Solvable potentials from below for a cosh-type well in three-dimensional hyperbolic space

(a) A particle in three-dimensional hyperbolic space of curvature −1 has H = −∇² + V with V = 2 cosh⁴r − 2 sech²r (ħ²/2m = 1), where r is the distance from a fixed point. E₀ < E₁ < … are its levels among radial states. Bound the first levels from below, each by its own solvable potential, and enclose the spacing E₁ − E₀.
(b) As in (a), with V = 4 cosh⁴r − 2 sech²r.

Bounds are rounded outwards (lower ones down, upper ones up). Percentages and bounds on E₁ − E₀ come from the rounded numbers as printed.

(a) Here ∇²ψ = ψ″ + 2ψ′ coth r, with weight sinh²r. Put y = sech²r ∈ (0, 1], so that y′ = −2y tanh r, tanh²r = 1 − y and V = 2/y² − 2y.

By the min–max principle, V ≥ V₀ + C everywhere puts each level at least C above the matching level of V₀. The best V₀ can differ for each n.

Level n = 0. The Pöschl–Teller potential V₀ = −20y has levels eₙ = 1 − (3 − 2n)² for n < 3/2, and a continuum from 1. Since
  y²(V − V₀ − 49/3) = 2 − 49y²/3 + 18y³ = (y − 3/5)²(67/15 + 18y) + (4/5)(y − 7/10)² ≥ 0
min–max gives E₀ ≥ −8 + 49/3 = 25/3.

Level n = 1. The Pöschl–Teller potential V₀ = −42y has levels eₙ = 1 − (5 − 2n)² for n < 5/2, and a continuum from 1. Since
  y²(V − V₀ − 55/2) = 2 − 55y²/2 + 40y³ = 40y(y − 1/2)² + (25/2)(y − 2/5)² ≥ 0
min–max gives E₁ ≥ −8 + 55/2 = 39/2.

Level n = 2. The Pöschl–Teller potential V₀ = −72y has levels eₙ = 1 − (7 − 2n)² for n < 7/2, and a continuum from 1. Since
  y²(V − V₀ − 40) = 2 − 40y² + 70y³ = (y − 2/5)²(8 + 70y) + 8(y − 3/10)² ≥ 0
min–max gives E₂ ≥ −8 + 40 = 32.

Upper bounds. The eigenvalues of H on any two-dimensional subspace, its Ritz values, lie above E₀ and E₁ in turn. Take φ = sech⁶r and the orthogonal χ = (y − 10/13)φ. Matrix elements are taken as (g, Hh) = ∫(g′h′ + Vgh). Averaging over the normalized φ², ⟨yⁿ⁺¹⟩/⟨yⁿ⟩ = 2(n + 5)/(2n + 13), so ⟨1/y²⟩ = 33/16, ⟨1/y⟩ = 11/8, ⟨y⟩ = 10/13, ⟨y²⟩ = 8/13 and ⟨y³⟩ = 112/221. Then
  (φ, Hφ) = ⟨2/y² + 36 − 38y⟩ = 33/8 + 36 − 380/13 = 1133/104
  (φ, Hχ) = ⟨−20/(13y²) + 2/y − 360/13 + 1004y/13 − 50y²⟩ = −165/52 + 11/4 − 360/13 + 10040/169 − 400/13 = 177/338
  (χ, Hχ) = ⟨200/(169y²) − 40/(13y) + 3938/169 − 16280y/169 + 1832y²/13 − 66y³⟩ = 825/338 − 55/13 + 3938/169 − 162800/2197 + 14656/169 − 7392/221 = 51147/74698
  ‖χ‖² = ⟨100/169 − 20y/13 + y²⟩ = 100/169 − 200/169 + 8/13 = 4/169
The Ritz values solve (E − 1133/104)(E − 51147/1768) = 31329/2704, so E₀ ≤ 677/34 − √((15943/1768)² + 31329/2704) < 10.3 and E₁ ≤ 677/34 + √((15943/1768)² + 31329/2704) < 29.6.

So 8.3 ≤ E₀ ≤ 10.3 and 19.5 ≤ E₁ ≤ 29.6, which gives 9.2 ≤ E₁ − E₀ ≤ 21.3. Numerically (not certified) the levels are 10.11, 26.80 and 48.33, so the lower bounds 8.3, 19.5 and 32.0 miss by 11%, 44% and 98% of the first spacing.

(b) Put y = sech²r ∈ (0, 1], so that y′ = −2y tanh r, tanh²r = 1 − y and V = 4/y² − 2y.

Level n = 0. The Pöschl–Teller potential V₀ = −30y has levels eₙ = 1 − (4 − 2n)² for n < 2, and a continuum from 1. Since
  y²(V − V₀ − 221/8) = 4 − 221y²/8 + 28y³ = (y − 2/3)²(19/3 + 28y) + (27/8)(y − 16/27)² ≥ 0
min–max gives E₀ ≥ −15 + 221/8 = 101/8.

Level n = 1. The Pöschl–Teller potential V₀ = −56y has levels eₙ = 1 − (6 − 2n)² for n < 3, and a continuum from 1. Since
  y²(V − V₀ − 85/2) = 4 − 85y²/2 + 54y³ = (y − 1/2)²(7/2 + 54y) + 8(y − 5/8)² ≥ 0
min–max gives E₁ ≥ −15 + 85/2 = 55/2.

Level n = 2. The Pöschl–Teller potential V₀ = −90y has levels eₙ = 1 − (8 − 2n)² for n < 4, and a continuum from 1. Since
  y²(V − V₀ − 178/3) = 4 − 178y²/3 + 88y³ = (y − 9/20)²(2357/120 + 88y) + (9/40)(y − 19/60)² ≥ 0
min–max gives E₂ ≥ −15 + 178/3 = 133/3.

Upper bounds. Take φ = sech⁷r and the orthogonal χ = (y − 4/5)φ. Averaging over the normalized φ², ⟨yⁿ⁺¹⟩/⟨yⁿ⟩ = 2(n + 6)/(2n + 15), so ⟨1/y²⟩ = 143/80, ⟨1/y⟩ = 13/10, ⟨y⟩ = 4/5, ⟨y²⟩ = 56/85 and ⟨y³⟩ = 896/1615. Then
  (φ, Hφ) = ⟨4/y² + 49 − 51y⟩ = 143/20 + 49 − 204/5 = 307/20
  (φ, Hχ) = ⟨−16/(5y²) + 4/y − 196/5 + 519y/5 − 65y²⟩ = −143/25 + 26/5 − 196/5 + 2076/25 − 728/17 = 211/425
  (χ, Hχ) = ⟨64/(25y²) − 32/(5y) + 884/25 − 3336y/25 + 185y² − 83y³⟩ = 572/125 − 208/25 + 884/25 − 13344/125 + 2072/17 − 74368/1615 = 28184/40375
  ‖χ‖² = ⟨16/25 − 8y/5 + y²⟩ = 16/25 − 32/25 + 56/85 = 8/425
The Ritz values solve (E − 307/20)(E − 3523/95) = 44521/3400, so E₀ ≤ 3985/152 − √((8259/760)² + 44521/3400) < 14.8 and E₁ ≤ 3985/152 + √((8259/760)² + 44521/3400) < 37.7.

So 12.6 ≤ E₀ ≤ 14.8 and 27.5 ≤ E₁ ≤ 37.7, which gives 12.7 ≤ E₁ − E₀ ≤ 25.1. Numerically (not certified) the levels are 14.62, 35.25 and 61.24, so the lower bounds 12.6, 27.5 and 44.3 miss by 9.8%, 38% and 82% of the first spacing.